Lowest level of a polyomino of 17 squares with free, repulsive and attractive walls

· A B C ·
· D E F G
H I J K L
M N O · ·
P · Q · ·

In the union of these 17 unit squares, a particle has the energy ∫|∇ψ|² + ∮αψ², so that ∂ψ/∂n + αψ = 0 on the boundary. Here α = −0.5 along the left of HMP and the bottom of KL; α = 3 along the left of AD, the top of ABC and the right of OQ; and α = 0 (free, or Neumann) on every other wall. Bound the lowest eigenvalue λ, in the continuum, and decide its sign. Also bound s = ∫ψ² over the walls with α = −0.5, for the normalized ground state.

Bounds are rounded outwards (lower ones down, upper ones up). Gaps and the bounds on s come from the printed numbers.

A constant ψ gives λ ≤ (3×7 − 0.5×5)/17 = 37/34. Along a straight run of squares, the energy per unit probability is at least the lowest level of an interval with the same length and end coefficients.

direction | runs | length | α at the ends | level ≥
along x | ABC | 3 | 0, 3 | 0.222
along x | DEFG | 4 | 0, 3 | 0.131
along x | HIJKL | 5 | −0.5, 0 | −0.257
along x | MNO | 3 | −0.5, 3 | −0.206
along x | P | 1 | −0.5, 0 | −0.596
along x | Q | 1 | 0, 3 | 1.421
along y | ADIN | 4 | 0, 3 | 0.131
along y | BEJOQ | 5 | 0, 3 | 0.086
along y | CFK | 3 | −0.5, 3 | −0.206
along y | GL | 2 | −0.5, 0 | −0.360
along y | HMP | 3 | 0, 0 | 0

No square's two runs are cheaper than L's, so slicing gives λ ≥ −0.617.

From above, try a piecewise bilinear ψ with these corner values:

 ·  0  0  0  0  ·
 ·  0  1  1  1  1
11  3  2  1  1  1
13  7  3  1  2  2
17 10  3  0  ·  ·
18 14  1  1  ·  ·

Summed over A to Q, ∫|∇ψ|² = (4 + 6 + 6 + 28 + 4 + 0 + 0 + 352 + 84 + 16 + 4 + 6 + 328 + 204 + 40 + 228 + 24)/6 = 667/3 and ∫ψ² = (4 + 12 + 12 + 94 + 58 + 36 + 36 + 2776 + 546 + 118 + 58 + 84 + 5134 + 1290 + 130 + 7944 + 66)/36 = 9199/18. The integral of ψ² is 2050/3 where α = −0.5 and 11/3 where α = 3. So λ ≤ −1950/9199 ≤ −0.2119.

Hersch's method gives each shared edge its own number p, and adds p∫ψ² over that edge to the energy on one side and −p∫ψ² on the other, which changes nothing in total. Each square then separates into intervals with these Robin coefficients at their ends (α at walls), and λ is at least the lowest square's level. The table gives each interval's two coefficients and its ground state, with rounded constants and coordinates measured within the square, and adds up the exact levels, each rounded down.

square | x ends: ground state | y ends: ground state | level ≥
A | (3, −0.34): sin(0.919x + 0.30) | (−1.19, 3): sinh(1.06(1−y) + 0.37) | 0.844 − 1.127 = −0.283
B | (0.34, 0.1): cos(0.642x − 0.49) | (−1.03, 3): sinh(0.829(1−y) + 0.28) | 0.411 − 0.688 = −0.277
C | (−0.1, 0): cosh(0.322(1−x)) | (−0.83, 3): sinh(0.432(1−y) + 0.15) | −0.104 − 0.187 = −0.291
D | (3, 0.38): sin(1.40x + 0.44) | (−1.48, 1.19): cosh(1.50(1−y) + 1.1) | 1.958 − 2.242 = −0.284
E | (−0.38, 0.16): cosh(0.550(1−x) + 0.30) | (−0.5, 1.03): sin(0.113(1−y) + 0.11) | −0.303 + 0.012 = −0.291
F | (−0.16, −0.2): cosh(0.610x − 0.27) | (−0.4, 0.83): sin(0.293(1−y) + 0.34) | −0.372 + 0.085 = −0.287
G | (0.2, 0): cos(0.433(1−x)) | (−0.41, 0): cosh(0.687(1−y)) | 0.187 − 0.473 = −0.286
H | (−0.5, 0.93): sinh(0.175(1−x) + 0.19) | (−0.24, 0): cosh(0.510(1−y)) | −0.031 − 0.261 = −0.292
I | (−0.93, 0.64): cosh(0.987(1−x) + 0.77) | (−0.2, 1.48): sin(0.825(1−y) + 0.51) | −0.974 + 0.679 = −0.295
J | (−0.64, −0.03): cosh(0.909(1−x) − 0.033) | (0.1, 0.5): cos(0.734y − 0.14) | −0.826 + 0.538 = −0.288
K | (0.03, −0.01): cos(0.140x − 0.21) | (−0.5, 0.4): cosh(0.557(1−y) + 0.90) | 0.019 − 0.311 = −0.292
L | (0.01, 0): cos(0.0998(1−x)) | (−0.5, 0.41): cosh(0.551(1−y) + 0.96) | 0.009 − 0.304 = −0.295
M | (−0.5, 0.78): sinh(0.317(1−x) + 0.43) | (−0.34, 0.24): cosh(0.433(1−y) + 0.62) | −0.101 − 0.188 = −0.289
N | (−0.78, 1.13): sinh(0.691(1−x) + 0.71) | (0, 0.2): cos(0.433y) | −0.478 + 0.187 = −0.291
O | (−1.13, 3): sinh(0.979(1−x) + 0.34) | (1.13, −0.1): cos(0.821y − 0.94) | −0.958 + 0.674 = −0.284
P | (−0.5, 0): cosh(0.772(1−x)) | (0, 0.34): cos(0.552y) | −0.596 + 0.304 = −0.292
Q | (0, 3): cos(1.19x) | (0, −1.13): cosh(1.31y) | 1.421 − 1.712 = −0.291

Hence λ ≥ −0.295, set by I and L. Subdividing tightens this. Each row below uses the optimal p on its grid for the lower bound, and Rayleigh–Ritz with piecewise biquadratic functions for the upper one. The best trial state's kinetic energy is 0.393. Graded parts grow as 1:3:5:… from both ends.

parts per side | numbers p | functions | lower | upper | gap/kinetic energy | time
1 | 23 | 91 | −0.291 | −0.258 | 8.4% | 6 ms
2 equal | 114 | 317 | −0.279 | −0.263 | 4.1% | 10 ms
4 graded | 500 | 1177 | −0.2705 | −0.2662 | 1.1% | 40 ms
8 graded | 2088 | 4529 | −0.2679 | −0.2667 | 0.31% | 0.1 s
16 graded | 8528 | 17761 | −0.26710 | −0.26680 | 0.076% | 0.8 s

The attraction pulls λ below zero, which the bilinear trial state is the first to prove.

If α = −0.5 is changed to β, the old ground state shows that the new level is at most −0.26680 + (β + 0.5)s.

β | lower | upper | hence
−0.75 | −0.64727 | −0.64679 | s ≤ 1.53
−0.55 | −0.33639 | −0.33588 | s ≤ 1.40
−0.45 | −0.20160 | −0.20108 | s ≥ 1.30
−0.25 | 0.02736 | 0.02792 | s ≥ 1.17

The best biquadratic trial state has s = 1.35, with 98.8% along the left of HMP and 1.2% along the bottom of KL.